Beyond T2 with three-electron density matrices: dioxygen difluoride (FOOF), (6e, 6o)

The model geometry is C2, with these bond lengths in Å: O1–F1, O2–F2 1.47; O1–O2 1.24. Angle: F1–O1–O2 109°. Dihedral: F1–O1–O2–F2 −87°. H is the Coulomb Hamiltonian of 6 electrons in the 6 natural orbitals of a ¹A CASSCF/cc-pVDZ solution, with 14 inner orbitals (7 a, 7 b) kept full. This finite model is defined by its integrals in double precision, and its lower bounds say nothing about the continuum.

Orbitals (C2 labels; main atomic weights):
1 (a): σ(O1–O2); O 2p 96%
2 (a): σ(O–F); F 2p 55%, O 2p 44%
3 (b): σ(O–F); F 2p 56%, O 2p 44%
4 (b), 5 (a): σ*(O–F); O 2p 51%, F 2p 40%
6 (b): σ*(O1–O2); O 2p 77%, O 2s 16%

The determinant Φ with occupations |222000⟩ lies at −348.2234 hartree. E is H's lowest singlet eigenvalue, in millihartree (mEh) from there, and −E will be called the correlation energy. How much of the gap that the two-electron conditions leave do the four three-electron conditions close, and which of them matter?

Energy bounds are rounded outwards (lower ones down, upper ones up). The gaps and percentages that follow come from the printed numbers.

⟨H⟩ is linear in the one- and two-electron density matrices (the moments), so its minimum under conditions that every state obeys is a lower bound, here certified in interval arithmetic. The minimizing moments are called the optimum. With annihilators a, occupations n = a†a and their total N, ⟨B†B⟩ ≥ 0 for any linear combination B of monomials aa (D), a†a† (Q) or a†a (G). For aaa (T1) or a†aa (T2), the three-electron terms cancel in ⟨B†B + BB†⟩ ≥ 0. The moments are spin-invariant, and obey the sum rules ⟨X(N − 6)⟩ = ⟨XS_z⟩ = 0 for X = 1 or a†a.

Full CI (92 ¹A functions) gives a state Ψ with the leading weights |222000⟩ 0.873, |211110⟩ 0.053, |220200⟩ 0.015, |202020⟩ 0.015, |220020⟩ 0.012, |202200⟩ 0.011. Ψ proves E ≤ −169.6957 and is numerically exact, so a lower bound's gap to that is its own slack. With two-electron moments alone:
conditions | E ≥ | gap | gap over −E | seconds
DQG | −174.92 | 5.2243 | 3.1% | 0.09
DQG+T1 | −171.363 | 1.6673 | 0.98% | 0.2
DQG+T1+T2 | −169.946 | 0.2503 | 0.15% | 0.9

T1 and T2 each ask only that a sum of two squares be positive. With three-electron moments as further unknowns, each square can be held positive alone: ⟨B†B⟩ ≥ 0 for B of type aaa (D3) and a†a†a† (Q3), which add up to T1, and a†aa (E3) and a†a†a (F3), which add up to T2. The sum rules, now also with X = a†a†aa, tie the 20 electron triples to the 15 pairs. The unknowns grow from 201 to 1,571, and the new conditions are matrices of these sizes, by spatial symmetry.
operators | a | b
D3, Q3, spin 1/2 | 35 | 35
D3, Q3, spin 3/2 | 10 | 10
E3, F3, spin 1/2 | 108 | 108
E3, F3, spin 3/2 | 45 | 45

Each line below adds some of them to DQG+T1+T2. An eigenvalue is the least value of a condition's mean square over B with coefficients of norm 1, and the last column has those below −10⁻⁵ of the conditions left out, at the optimum found. That optimum is uncertified. Its three-electron moments do not enter ⟨H⟩ and need not be unique, so one violated inequality can sometimes be mended at no cost, even where the whole condition cannot.
added | E ≥ | gap over −E | share of the DQG+T1+T2 gap closed | seconds | eigenvalues
D3 and Q3 | −169.946 | 0.15% | 0% | 7.5 | E3 −0.0012, F3 −0.0013
E3 | −169.7078 | 0.0071% | 95% | 8.9 | Q3 −0.00056, F3 −0.00080
F3 | −169.7107 | 0.0088% | 94% | 8.8 | D3 −0.00048, E3 −0.00056
E3 and F3 | −169.7000 | 0.0025% | 98% | 9.6 | –
all four | −169.6996 | 0.0023% | 98% | 12 | –

With D3 and Q3, the optimum violates F3, for example on orbitals 1 [σ(O1–O2)], 3 [σ(O–F)] and 6 [σ*(O1–O2)]. Take B₁ = a†₃↑a†₆↑a₁↓ and B₂ = a†₁↑a†₃↑a₆↓.
rounded mean of | Ψ | optimum
B₁†B₁ = n₁↓(1−n₃↑)(1−n₆↑) = n₁↓ − n₁↓n₃↑ − n₁↓n₆↑ + n₁↓n₃↑n₆↑ | 0.05686 | 0.05691
B₂†B₂ = (1−n₁↑)(1−n₃↑)n₆↓ | 0.00082 | 0.00062
B₁†B₂ = (1−n₃↑)a†₁↑a†₁↓a₆↓a₆↑ | −0.00668 | −0.00665
In the last column the cross term's size exceeds the Cauchy–Schwarz limit √(0.05691×0.00062) = 0.00594. For B = B₁ + 7B₂, ⟨B†B⟩ = 0.05691 + 49×0.00062 − 14×0.00665 = −0.00581, against 0.00352 in Ψ. T2 lets this pass, because the optimum's ⟨BB†⟩ is about 44, which makes up for it. Imposing this 2×2 block alone gains next to nothing.

With F3, the optimum violates E3, for example on orbitals 2, 3 [σ(O–F)], 4, 5 [σ*(O–F)] and 6 [σ*(O1–O2)]. Take B₁ = a†₆↓a₃↓a₂↑, B₂ = a†₆↓a₃↑a₂↓, B₃ = a†₆↓a₅↓a₄↑ and B₄ = a†₆↓a₅↑a₄↓.
rounded mean of | Ψ | optimum
B₁†B₁ = n₂↑n₃↓(1−n₆↓) = n₂↑n₃↓ − n₂↑n₃↓n₆↓ | 0.901049 | 0.900976
B₂†B₂ = n₂↓n₃↑(1−n₆↓) | 0.901008 | 0.900932
B₃†B₃ = n₄↑n₅↓(1−n₆↓) | 0.029611 | 0.029499
B₄†B₄ = n₄↓n₅↑(1−n₆↓) | 0.029616 | 0.029484
B₁†B₂ = (1−n₆↓)a†₂↑a†₃↓a₃↑a₂↓ | −0.026280 | −0.026243
B₁†B₃ = (1−n₆↓)a†₂↑a†₃↓a₅↓a₄↑ | −0.108879 | −0.108773
B₁†B₄ = (1−n₆↓)a†₂↑a†₃↓a₅↑a₄↓ | 0.118515 | 0.118412
B₂†B₃ = (1−n₆↓)a†₂↓a†₃↑a₅↓a₄↑ | 0.118554 | 0.118454
B₂†B₄ = (1−n₆↓)a†₂↓a†₃↑a₅↑a₄↓ | −0.108842 | −0.108728
B₃†B₄ = (1−n₆↓)a†₄↑a†₅↓a₅↑a₄↓ | −0.026242 | −0.026119
For B = 7B₁ − 7B₂ + 29B₃ − 29B₄, the last column gives ⟨B†B⟩ = 49×0.900976 + 49×0.900932 + 841×0.029499 + 841×0.029484 + 98×0.026243 − 406×0.108773 − 406×0.118412 − 406×0.118454 − 406×0.108728 + 1682×0.026119 = −0.070835, against 0.180444 in Ψ. T2 lets this pass, because the optimum's ⟨BB†⟩ is about 19, which makes up for it. Imposing this 4×4 block alone gains next to nothing.

The optima can be compared with Ψ. In this selection, n with no arrow counts both spins, and S is an orbital's spin.
rounded mean of | Ψ | all four | DQG+T1+T2 | DQG
n₁ | 1.969 | 1.969 | 1.969 | 1.966
n₂ | 1.884 | 1.884 | 1.884 | 1.882
n₃ | 1.882 | 1.882 | 1.882 | 1.879
n₄ | 0.118 | 0.118 | 0.118 | 0.121
n₅ | 0.116 | 0.116 | 0.116 | 0.119
n₆ | 0.030 | 0.030 | 0.030 | 0.033
a†₄↑a†₄↓a₃↓a₃↑ | −0.124 | −0.124 | −0.124 | −0.130
a†₅↑a†₅↓a₂↓a₂↑ | −0.122 | −0.122 | −0.122 | −0.127
a†₆↑a†₆↓a₁↓a₁↑ | −0.110 | −0.110 | −0.110 | −0.114
S₂·S₃ | −0.040 | −0.040 | −0.040 | −0.045
S₄·S₅ | −0.040 | −0.040 | −0.040 | −0.042

So −169.6996 ≤ E ≤ −169.6957. The three-electron conditions divide the gap by about 0.2503/0.0039 = 64, for 13 times the run time.